A bulk donor with uniaxial chiral spin–orbit coupling

In effective atomic units, H = ½p² + 0.6(σ_xp_x + σ_yp_y) + 0.2σ_zp_z − 1/r, with Pauli matrices σ. Enclose E, the lowest level with J_z = L_z + σ_z/2 = 5/2, in the 3D continuum.

Bounds are rounded outwards (lower ones down, upper ones up), and each ε up to which W ≥ 0 is proved is rounded down. Gaps and percentages come from the printed numbers.

Without the attraction, H₀ has the lowest band ½p² − √((0.6p_x)² + (0.6p_y)² + (0.2p_z)²). Its minimum is at |p| = 0.6, where the energy is E₀ = −0.6²/2 = −0.18.

Absorbing the coupling into a matrix gauge field costs at most (0.04 + 0.36 + 0.36)/2, so the diamagnetic inequality gives E ≥ −0.5 − 0.38 = −0.88. Giving 0.175p² to the attraction puts its lowest level in this sector, n = 3, at −(1/18)/0.35. Then the band of H₀ − 0.175p² starts at −0.6²/1.3 = −18/65. Together, E ≥ −0.4357. From above, the trial function r² e^(−λr) with nℓ, m, spin = 3d, 2, ↑ has ⟨H⟩ = 0.5λ² − (1/3)λ, and λ = 0.33 gives E ≤ −0.0555.

To prove E ≥ ε, show that H − ε has no negative eigenvalue. For a share t of the kinetic energy, write H − ε = [t(p² + λ²)/2 − 1/r] + W. The bracket is diagonal in the Sturmians, which are Coulomb functions with the common exponent λ and ⟨1/r⟩ = 1, here times i^ℓ. Its entries are tλn − 1, with n = radial nodes + ℓ + 1, so only the first few are negative. If W ≥ 0, then W ≥ WP(PWP)⁻¹PW for any projector P (Aronszajn), and with P on a few Sturmians that leaves a finite matrix. For one function φ, with w = ⟨s, Wφ⟩ on each Sturmian s, the determinant changes sign, so that one negative eigenvalue is lifted, if ⟨φ, Wφ⟩ + Σw²/(tλn − 1) < 0. Sturmians left out of a table have w = 0.

Take t = 0.32, λ = 0.9 and ε = −0.395. Then the band of H₀ − 0.16p² starts at −0.6²/1.36 = −9/34. That is at least ε + tλ²/2 = −0.2654, so W ≥ 0. For the single Sturmian φ with nℓ, m, spin = 3d, 2, ↑,
  Wφ = [1.836/r − 0.01 + 0.6(σ_xp_x + σ_yp_y) + 0.2σ_zp_z]φ.
The table has each operator's element between s and φ at λ = 1. By scaling, w is their sum with the weights −0.01/0.9 ≈ −0.011111, 0.6 and 0.2, plus 1.836 for s = φ.
s (nℓ, m, spin) | overlap | σ_xp_x + σ_yp_y | σ_zp_z | w | tλn − 1 | w²/(tλn − 1)
3d, 2, ↑ | 3 | 0 | 0 | 1.803 | −0.136 | −23.90
4d, 2, ↑ | −√6/2 | 0 | 0 | 0.01361 | 0.152 | 0.0012
4f, 3, ↓ | 0 | −3 | 0 | −1.800 | 0.152 | 21.32
4f, 2, ↑ | 0 | 0 | √6/2 | 0.2449 | 0.152 | 0.3946
The last column and ⟨φ, Wφ⟩ = 1.803 add up to −0.38 < 0. That lifts the bracket's only negative entry, so E ≥ −0.395.

A mixture φ = Σ c·s does better, at t = 0.29, λ = 0.9 and ε = −0.374. Then the band of H₀ − 0.145p² starts at −0.6²/1.42 = −18/71. That covers ε + tλ²/2 = −0.25655. With ⟨X⟩ for ⟨s, Xφ⟩ at λ = 0.9,
  w = ⟨s, Wφ⟩ = 0.639·n·c − 0.031⟨1⟩ + 0.6⟨σ_xp_x + σ_yp_y⟩ + 0.2⟨σ_zp_z⟩.
s (nℓ, m, spin) | c | ⟨1⟩ | ⟨σ_xp_x + σ_yp_y⟩ | ⟨σ_zp_z⟩ | w | tλn − 1 | w²/(tλn − 1)
3d, 2, ↑ | 10 | 33.33 | −21.00 | −1.225 | 5.292 | −0.217 | −129.1
4d, 2, ↑ | 0 | −13.61 | 0 | 0 | 0.4219 | 0.044 | 4.045
4f, 3, ↓ | 7 | 31.11 | −30.00 | 0 | −1.072 | 0.044 | 26.12
4f, 2, ↑ | −1 | −4.44444 | 0 | 12.2474 | 0.03126 | 0.044 | 0.022
5d, 2, ↑ | 0 | 0 | 4.583 | 0.2673 | 2.803 | 0.305 | 25.76
5f, 3, ↓ | 0 | −11.00 | 0 | 0 | 0.3410 | 0.305 | 0.38
5f, 2, ↑ | 0 | 1.5713 | 0 | 0 | −0.04871 | 0.305 | 0.0078
5g, 3, ↓ | 0 | 0 | 3.4641 | −9.8995 | 0.09856 | 0.305 | 0.032
5g, 2, ↑ | 0 | 0 | 5.292 | −1.852 | 2.805 | 0.305 | 25.80
Here Σ cw = 45.38 and the last column sums to −46.93. Their total is negative, so E ≥ −0.374.

Now P takes all Sturmians with n ≤ N. The upper bound is Rayleigh–Ritz's in the same shells, with its own λ, and both are checked in interval arithmetic.
N | functions | λ | t | lower | upper | gap/binding | seconds, given λ
3 | 1 | 0.9 | 0.32 | −0.395 | −0.05 | 2.0 | 0.008
4 | 4 | 0.85 | 0.31 | −0.373 | −0.334 | 0.22 | 0.008
5 | 9 | 0.85 | 0.29 | −0.3611 | −0.3449 | 0.093 | 0.008
7 | 25 | 0.85 | 0.285 | −0.35495 | −0.35374 | 0.0069 | 0.01
9 | 49 | 0.85 | 0.284 | −0.354526 | −0.354449 | 4.4e-4 | 0.02
12 | 100 | 0.85 | 0.284 | −0.35449927 | −0.35449849 | 4.5e-6 | 0.03
16 | 196 | 0.85 | 0.28 | −0.3544989660 | −0.3544989642 | 1.0e-8 | 0.04
The binding energy obeys 0.1744989642 ≤ E₀ − E ≤ 0.1744989660, and relative gaps use its lower end. The earlier lower bounds fall short of the best upper one by 301% (diamagnetic inequality), 47% (shared kinetic energy), 23% (one-function projection) and 11% (mixture).

Perturbation theory from −1/18 adds −1.1 (ℓ = 3) at second order. Its total, −1.156, is below the best lower bound by 459% of the binding energy.

Keeping only the lowest angular momenta, at N = 9 and the same λ, with t searched afresh:
max ℓ | its weight in ψ at N = 16 (uncertified) | lower | upper
2 | 0.4883 | −0.396 | −0.05
3 | 0.4472 | −0.369 | −0.343
4 | 0.0402 | −0.3588 | −0.3491
5 | 0.0205 | −0.35543 | −0.35368
6 | 0.0026 | −0.35473 | −0.35416

At N = 9 and λ = 0.85, a small t leaves more Sturmians with tλn < 1, and a large t makes W ≥ 0 fail sooner:
t | 1/(tλ) | W ≥ 0 is proved up to ε = | lower
0.03 | 39.2 | −0.1965 | none found
0.07 | 16.8 | −0.2189 | none found
0.2 | 5.88 | −0.2973 | −0.35466
0.284 | 4.14 | −0.3540 | −0.354526
0.56 | 2.10 | −0.6114 | −0.612

The best Ritz function's moments (uncertified), with the first trial's in brackets, are ⟨1/r⟩ ≈ 0.236 (0.110), ⟨r⟩ ≈ 4.76 (10.6), ⟨σ_xp_x + σ_yp_y⟩ ≈ −0.782 (0), ⟨σ_zp_z⟩ ≈ −0.0191 (0) and ⟨σ_z⟩ ≈ 0.0678 (1.00).

Other levels, bounded the same way:
sector | level | lower | upper | level − E ≥ | ≤
J_z = 1/2 | 1 | −0.80590 | −0.80586 | −0.45141 | −0.45136
J_z = 3/2 | 1 | −0.44765 | −0.44764 | −0.09316 | −0.09314

Varying a factor on the coupling:
factor | E₀ | binding at least | at most
0.3 | −0.0162 | 0.08832 | 0.08833
0.7 | −0.0882 | 0.13929 | 0.13930
1 | −0.18 | 0.17449 | 0.17450
1.4 | −0.3528 | 0.21786 | 0.21789